Building the Kantorovich potential of five electrons on 12 sites of a triangular lattice

A finite lattice model has five electrons, at most one per site. Along two unit vectors at 60°, the sites are A (3,0), B (2,1), C (3,1), D (0,2), E (1,2), F (3,2), G (0,3), H (1,3), J (2,3), K (3,3), L (0,4), M (1,4):

      A
     B C
  D E   F
   G H J K
    L M

The gate-screened pair energy 120(1/r − 1/√(r² + 36)) is rounded to w = 100, 50, 41, 27, 22, 17, 16 at squared distances r² = 1, 3, 4, 7, 9, 12, 13. The mean occupations are ρ = A 0.15, B 0.5, C 0.4, D 0.2, E 0.7, F 0.45, G 0.4, H 0.8, J 0.6, K 0.2, L 0.25, M 0.35. A plan is a mixture of configurations (lists of occupied sites) with these means, and V is the least mean repulsion of any plan. No quantum state with these occupations has less.

The pair energies are
    B   C  D   E   F   G   H   J   K   L   M
A 100 100 27  41  41  22  27  27  22  16  17
B     100 50 100  50  41  50  41  27  27  27
C         27  50 100  27  41  50  41  22  27
D            100  22 100  50  27  16  41  27
E                 41 100 100  50  27  50  41
F                     27  50 100 100  27  41
G                        100  41  22 100  50
H                            100  41 100 100
J                                100  50 100
K                                     27  50
L                                        100

Given any potential u on the sites, call a configuration's repulsion minus its sum of u its net energy. If c is the lowest of the 792 net energies, averaging gives V ≥ c + Σ u_i ρ_i. Start from the Hartree potential Σ_{j≠i} w_ij ρ_j, rounded: u = A 204, B 260, C 247, D 239, E 297, F 256, G 288, H 316, J 294, K 226, L 270, M 274. The lowest is AEFGM, with c = 421 − 204 − 297 − 256 − 288 − 274 = −898, so V ≥ −898 + 1383.3 = 485.3.

If every lowest configuration has at most k electrons in a set S, but ρ(S) > k, raising u on S by δ gains δ(ρ(S) − k), until a fuller configuration ties. Each step scans many sets for an S with a large gain. It lists the configurations that are lowest, then one that ties with them soonest and its present net energy.
1. S = BEGHJ has ρ = 3 but gets 2 from AEFGM. AEGJM has 3 there, at 489 − 204 − 297 − 288 − 294 − 274 = −868, so δ = 30. Now u = (204, 290, 247, 239, 327, 256, 318, 346, 324, 226, 270, 274), c = −958, V ≥ 515.3.
2. S = EH has ρ = 1.5 but gets 1 from AEFGM, AEGJM. AEHKL has 2 there, at 451 − 204 − 327 − 346 − 226 − 270 = −922, so δ = 36. Now u = (204, 290, 247, 239, 363, 256, 318, 382, 324, 226, 270, 274), c = −994, V ≥ 533.3.
3. S = BDEFHJ has ρ = 3.25 but gets 2 from AEFGM, AEGJM, AEHKL. BDFHM has 4 there, at 467 − 290 − 239 − 256 − 382 − 274 = −974, so δ = 20/2 = 10. Now u = (204, 300, 247, 249, 373, 266, 318, 392, 334, 226, 270, 274), c = −1014, V ≥ 545.8.
4. S = CFJK has ρ = 1.65 but gets 1 from AEFGM, AEGJM, AEHKL, BDFHM, BFGHM. BFGHJ has 2 there, at 600 − 300 − 266 − 318 − 392 − 334 = −1010, so δ = 4. Now u = (204, 300, 251, 249, 373, 270, 318, 392, 338, 230, 270, 274), c = −1018, V ≥ 548.4.
5. S = BCDEHJ has ρ = 3.2 but gets at most 3 from AEFGM, AEGJM, AEHKL, BDFHM, BFGHJ, BFGHM, CEGJM. CDEJL has 4 there, at 467 − 251 − 249 − 373 − 338 − 270 = −1014, so δ = 4. Now u = (204, 304, 255, 253, 377, 270, 318, 396, 342, 230, 270, 274), c = −1030, V ≥ 549.2.
6. S = ABCEFHJKM has ρ = 4.15 but gets at most 4 from BDFHM, BFGHJ, CDEJL, CEGJM. AEFHM has 5 there, at 499 − 204 − 377 − 270 − 396 − 274 = −1022, so δ = 8. Now u = (212, 312, 263, 253, 385, 278, 318, 404, 350, 238, 270, 282), c = −1062, V ≥ 550.4.
7. S = ABDEJKL has ρ = 2.6 but gets 2 from AEFHM, BDFHM, BFGHJ, CEGJM. AEGHJ has 3 there, at 608 − 212 − 385 − 318 − 404 − 350 = −1061, so δ = 1. Now u = (213, 313, 263, 254, 386, 278, 318, 404, 351, 239, 271, 282), c = −1064, V ≥ 551.
8. S = ABC has ρ = 1.05 but gets 1 from AEFHM, AEGHJ, AEHJL, BDFHM, BEHKL, BFGHJ, CEGJM, CEHKL. BCGHJ has 2 there, at 591 − 313 − 263 − 318 − 404 − 351 = −1058, so δ = 6. Now u = (219, 319, 269, 254, 386, 278, 318, 404, 351, 239, 271, 282), c = −1070, V ≥ 551.3.
9. S = ABCDEFJK has ρ = 3.2 but gets 3 from AEFHM, AEGHJ, AEHJL, BCGHJ, BDFHM, BEHKL, BFGHJ, CEGJM, CEHKL. BEFJL has 4 there, at 536 − 319 − 386 − 278 − 351 − 271 = −1069, so δ = 1. Now u = (220, 320, 270, 255, 387, 279, 318, 404, 352, 240, 271, 282), c = −1073, V ≥ 551.5.

The lowest configurations can now be mixed into ρ, and such a plan attains the bound:
probability | configuration | repulsion | sum of u
0.2 | BFGHJ | 50 + 41 + 50 + 41 + 27 + 50 + 100 + 100 + 41 + 100 = 600 | 1673
0.15 | AEFHM | 41 + 41 + 27 + 17 + 41 + 100 + 41 + 50 + 41 + 100 = 499 | 1572
0.15 | BEHKL | 100 + 50 + 27 + 27 + 100 + 27 + 50 + 41 + 100 + 27 = 549 | 1622
0.15 | CDEHJ | 27 + 50 + 41 + 50 + 100 + 50 + 27 + 100 + 50 + 100 = 595 | 1668
0.15 | CEGJM | 50 + 27 + 50 + 27 + 100 + 50 + 41 + 41 + 50 + 100 = 536 | 1609
0.05 | BCGHJ | 100 + 41 + 50 + 41 + 27 + 41 + 50 + 100 + 41 + 100 = 591 | 1664
0.05 | BDFHM | 50 + 50 + 50 + 27 + 22 + 50 + 27 + 50 + 41 + 100 = 467 | 1540
0.05 | BEFJL | 100 + 50 + 41 + 27 + 41 + 50 + 50 + 100 + 27 + 50 = 536 | 1609
0.05 | CEHKL | 50 + 41 + 41 + 22 + 100 + 27 + 50 + 41 + 100 + 27 = 499 | 1572
Hence V = 0.2·600 + 0.15·499 + 0.15·549 + 0.15·595 + 0.15·536 + 0.05·591 + 0.05·467 + 0.05·536 + 0.05·499 = 551.5, which is 140.34 below the mean field, Σ_{i<j} w_ij ρ_i ρ_j = 691.84. Relative to that 140.34, the gap was 47% initially, 13% after step 2, 1.6% after step 5, 0.36% after step 7 and 0.14% after step 8.

Since c doesn't depend on ρ, the same u is a tangent bound for every other density:
charge moved | tangent bound | exact | an optimal plan
0.05 from F to H | 551.5 + 0.05·125 = 557.75 | 557.8 | 0.2 BFGHJ + 0.15 BEHKL + 0.15 CDEHJ + 0.15 CEGJM + 0.1 AEFHM + 0.05 AEHJL + 0.05 BCGHJ + 0.05 BDFHM + 0.05 BEFHM + 0.05 CEHKL
0.1 from A to G | 551.5 + 0.1·98 = 561.3 | 563.3 | 0.15 BDFHM + 0.15 BFGHJ + 0.15 CEGHJ + 0.15 CEGJM + 0.1 BEHKL + 0.1 CEHKL + 0.05 AEGHJ + 0.05 BEFHM + 0.05 BEFJL + 0.05 DEFHJ
0.2 from G to D | 551.5 − 0.2·63 = 538.9 | 539.1 | 0.25 CDEHJ + 0.15 AEFHM + 0.15 BDFHM + 0.1 BEJKL + 0.1 BFGHJ + 0.05 BCGHJ + 0.05 BEFJL + 0.05 BEHKL + 0.05 CEGJM + 0.05 CEHKL
0.2 from K to L | 551.5 + 0.2·31 = 557.7 | 559.85 | 0.15 AEHJL + 0.15 BDFHM + 0.15 BEFHL + 0.15 CEGHJ + 0.1 BFGHM + 0.1 CEGJM + 0.05 BCGHJ + 0.05 BEFJL + 0.05 CDEJL + 0.05 CEHJL